The zero-point energy of springs on an infinite sawtooth chain

Each site has a position x and a momentum p = −i∂/∂x. H is the sum of h over all shifts of the site numbers by multiples of 2. Enclose the ground-state energy per cell, e₀, for
  (a) 2h = p₁² + p₂² + x₁² + 2x₂² + 3(x₁ − x₂)² + 3(x₁ − x₃)² + 3(x₂ − x₃)²
  (b) 2h = p₁² + p₂² + 3x₁² + 3x₂² + (x₁ − x₂)² + (x₁ − x₃)² + (x₂ − x₃)²
  (c) 2h = p₁² + p₂² + x₁² + 2x₂² + 4(x₁ − x₂)² + 4(x₁ − x₃)² + 3(x₂ − x₃)²

Bounds are rounded outwards (lower ones down, upper ones up), and the rounded matrix W has its diagonal lowered where the proof needs it. Percentages come from the rounded numbers as printed.

(a) The potential is xᵀKx/2, with K = {K₁₁ = 13, K₁₂ = −3, K₁₃ = −3, K₂₂ = 8, K₂₃ = −3}, symmetric and periodic, with traces taken per cell. Dropping the springs gives e₀ ≥ 1/2 + √2/2 ≥ 1.2071, and a product of Gaussians gives e₀ ≤ ½Σ√Kᵢᵢ = √2 + √13/2 ≤ 3.2170. The exact answer is ½ tr √K, so let W be a rounded, symmetric √K. With A = ∇ + Wx and R = K − W², 2H = A†·A + ΣWᵢᵢ + xᵀRx. If R is diagonally dominant then R ⪰ 0, and ½ tr W is a lower bound. The energy of the state exp(−xᵀWx/2) exceeds that by ¼ tr(RW⁻¹), which is at most (tr R)/(4w) if W ⪰ w > 0.

Keeping only the diagonal and the bonds, take W = {W₁₁ = 3, W₁₂ = −0.5, W₁₃ = −0.5, W₂₂ = 2.3, W₂₃ = −0.5}.
Then R = {R₁₁ = 3, R₁₂ = −0.6, R₁₃ = −0.25, R₁₄ = −0.25, R₁₅ = −0.25, R₂₂ = 2.21, R₂₃ = −0.6, R₂₄ = −0.25, R₂₅ = −0.25}, whose diagonal dominates by 0.3, 0.01. So e₀ ≥ 2.65. Gershgorin's discs give w = 1, and e₀ ≤ 2.65 + 5.21/(4·1) = 3.9525, which does not improve on the earlier upper bound.

Take W = {W₁₁ = 3.28, W₁₂ = −0.54, W₁₃ = −0.5, W₁₄ = −0.06, W₁₅ = −0.04, W₁₆ = −0.02, W₁₇ = −0.02, W₂₂ = 2.58, W₂₃ = −0.54, W₂₄ = −0.06, W₂₅ = −0.06, W₂₆ = −0.02, W₂₇ = −0.02}.
Then R = {R₁₁ = 1.1464, R₁₂ = −0.1768, R₁₃ = −0.1204, R₁₄ = 0.0044, R₁₅ = −0.094, R₁₆ = 0.0404, R₁₇ = 0.066, R₁₈ = −0.0256, R₁₉ = −0.024, R₁,₁₀ = −0.0024, R₁,₁₁ = −0.002, R₁,₁₂ = −0.0004, R₁,₁₃ = −0.0004, R₂₂ = 0.7444, R₂₃ = −0.1768, R₂₄ = −0.0516, R₂₅ = 0.0044, R₂₆ = 0.0132, R₂₇ = 0.0404, R₂₈ = −0.0276, R₂₉ = −0.0256, R₂,₁₀ = −0.0028, R₂,₁₁ = −0.0024, R₂,₁₂ = −0.0004, R₂,₁₃ = −0.0004}, whose diagonal dominates by 0.0328, 0.0532. So e₀ ≥ 2.93. Gershgorin's discs give w = 0.92, and e₀ ≤ 2.93 + 1.8908/(4·0.92) ≤ 3.4439, which does not improve on the earlier upper bound.

Hence 2.93 ≤ e₀ ≤ 3.2170, a gap of 14% of the upper bound on what the springs add (3.217 − 1.2071 = 2.0099). Numerically (uncertified) e₀ ≈ 3.0863, so the lower bound has 54% of the slack.

(b) Now K = {K₁₁ = 7, K₁₂ = −1, K₁₃ = −1, K₂₂ = 5, K₂₃ = −1}. Without springs, e₀ ≥ √3 ≥ 1.7320, and a product of Gaussians gives e₀ ≤ ½Σ√Kᵢᵢ = √5/2 + √7/2 ≤ 2.4410.

Take W = {W₁₁ = 2.5, W₁₂ = −0.2, W₁₃ = −0.2, W₂₂ = 2.1, W₂₃ = −0.2}.
Then R = {R₁₁ = 0.59, R₁₂ = −0.12, R₁₃ = −0.04, R₁₄ = −0.04, R₁₅ = −0.04, R₂₂ = 0.51, R₂₃ = −0.12, R₂₄ = −0.04, R₂₅ = −0.04}, whose diagonal dominates by 0.11, 0.11. So e₀ ≥ 2.3. Gershgorin's discs give w = 1.7, and e₀ ≤ 2.3 + 1.1/(4·1.7) = 837/340 ≤ 2.4618, which does not improve on the earlier upper bound.

Take W = {W₁₁ = 2.54, W₁₂ = −0.22, W₁₃ = −0.2, W₁₄ = −0.02, W₂₂ = 2.16, W₂₃ = −0.22, W₂₄ = −0.02, W₂₅ = −0.02}.
Then R = {R₁₁ = 0.3708, R₁₂ = −0.0188, R₁₃ = −0.0412, R₁₄ = 0.0456, R₁₅ = −0.0488, R₁₆ = −0.0044, R₁₇ = −0.0004, R₂₂ = 0.236, R₂₃ = −0.0188, R₂₄ = 0.0292, R₂₅ = 0.0456, R₂₆ = −0.0092, R₂₇ = −0.0044, R₂₈ = −0.0004}, whose diagonal dominates by 0.0524, 0.0208. So e₀ ≥ 2.35. Gershgorin's discs give w = 1.64, and e₀ ≤ 2.35 + 0.6068/(4·1.64) = 2.4425, which does not improve on the earlier upper bound.

Hence 2.35 ≤ e₀ ≤ 2.4410, a gap of 13% of the upper bound on what the springs add (2.441 − 1.732 = 0.709). Numerically e₀ ≈ 2.4135, so the lower bound has 70% of the slack.

(c) Now K = {K₁₁ = 16, K₁₂ = −4, K₁₃ = −4, K₂₂ = 9, K₂₃ = −3}. Without springs, e₀ ≥ 1/2 + √2/2 ≥ 1.2071, and a product of Gaussians gives e₀ ≤ ½Σ√Kᵢᵢ = 7/2 = 3.5.

Keeping only the diagonal and the bonds, take W = {W₁₁ = 3.5, W₁₂ = −0.7, W₁₃ = −0.6, W₂₂ = 2.5, W₂₃ = −0.5}.
Then R = {R₁₁ = 2.29, R₁₂ = −0.1, R₁₃ = −0.15, R₁₄ = −0.42, R₁₅ = −0.36, R₂₂ = 2.01, R₂₃ = −0.42, R₂₄ = −0.35, R₂₅ = −0.3}, whose diagonal dominates by 0.03, 0.07. So e₀ ≥ 3. Gershgorin's discs give w = 1.1, and e₀ ≤ 3 + 4.3/(4·1.1) = 175/44 ≤ 3.9773, which does not improve on the earlier upper bound.

Take W = {W₁₁ = 3.66, W₁₂ = −0.66, W₁₃ = −0.58, W₁₄ = −0.08, W₁₅ = −0.06, W₁₆ = −0.02, W₁₇ = −0.02, W₂₂ = 2.76, W₂₃ = −0.52, W₂₄ = −0.08, W₂₅ = −0.06, W₂₆ = −0.02, W₂₇ = −0.02}.
Then R = {R₁₁ = 1.2068, R₁₂ = −0.1656, R₁₃ = −0.2564, R₁₄ = 0.022, R₁₅ = −0.0252, R₁₆ = 0.0124, R₁₇ = 0.0484, R₁₈ = −0.0328, R₁₉ = −0.0296, R₁,₁₀ = −0.0032, R₁,₁₁ = −0.0028, R₁,₁₂ = −0.0004, R₁,₁₃ = −0.0004, R₂₂ = 0.652, R₂₃ = −0.1452, R₂₄ = 0.0084, R₂₅ = −0.0256, R₂₆ = −0.0008, R₂₇ = 0.034, R₂₈ = −0.0316, R₂₉ = −0.0284, R₂,₁₀ = −0.0032, R₂,₁₁ = −0.0028, R₂,₁₂ = −0.0004, R₂,₁₃ = −0.0004}, whose diagonal dominates by 0.0084, 0.0904. So e₀ ≥ 3.21. Gershgorin's discs give w = 0.98, and e₀ ≤ 3.21 + 1.8588/(4·0.98) = 7221/1960 ≤ 3.6842, which does not improve on the earlier upper bound.

Hence 3.21 ≤ e₀ ≤ 3.5, a gap of 13% of the upper bound on what the springs add (3.5 − 1.2071 = 2.2929). Numerically e₀ ≈ 3.3481, so the upper bound has 52% of the slack.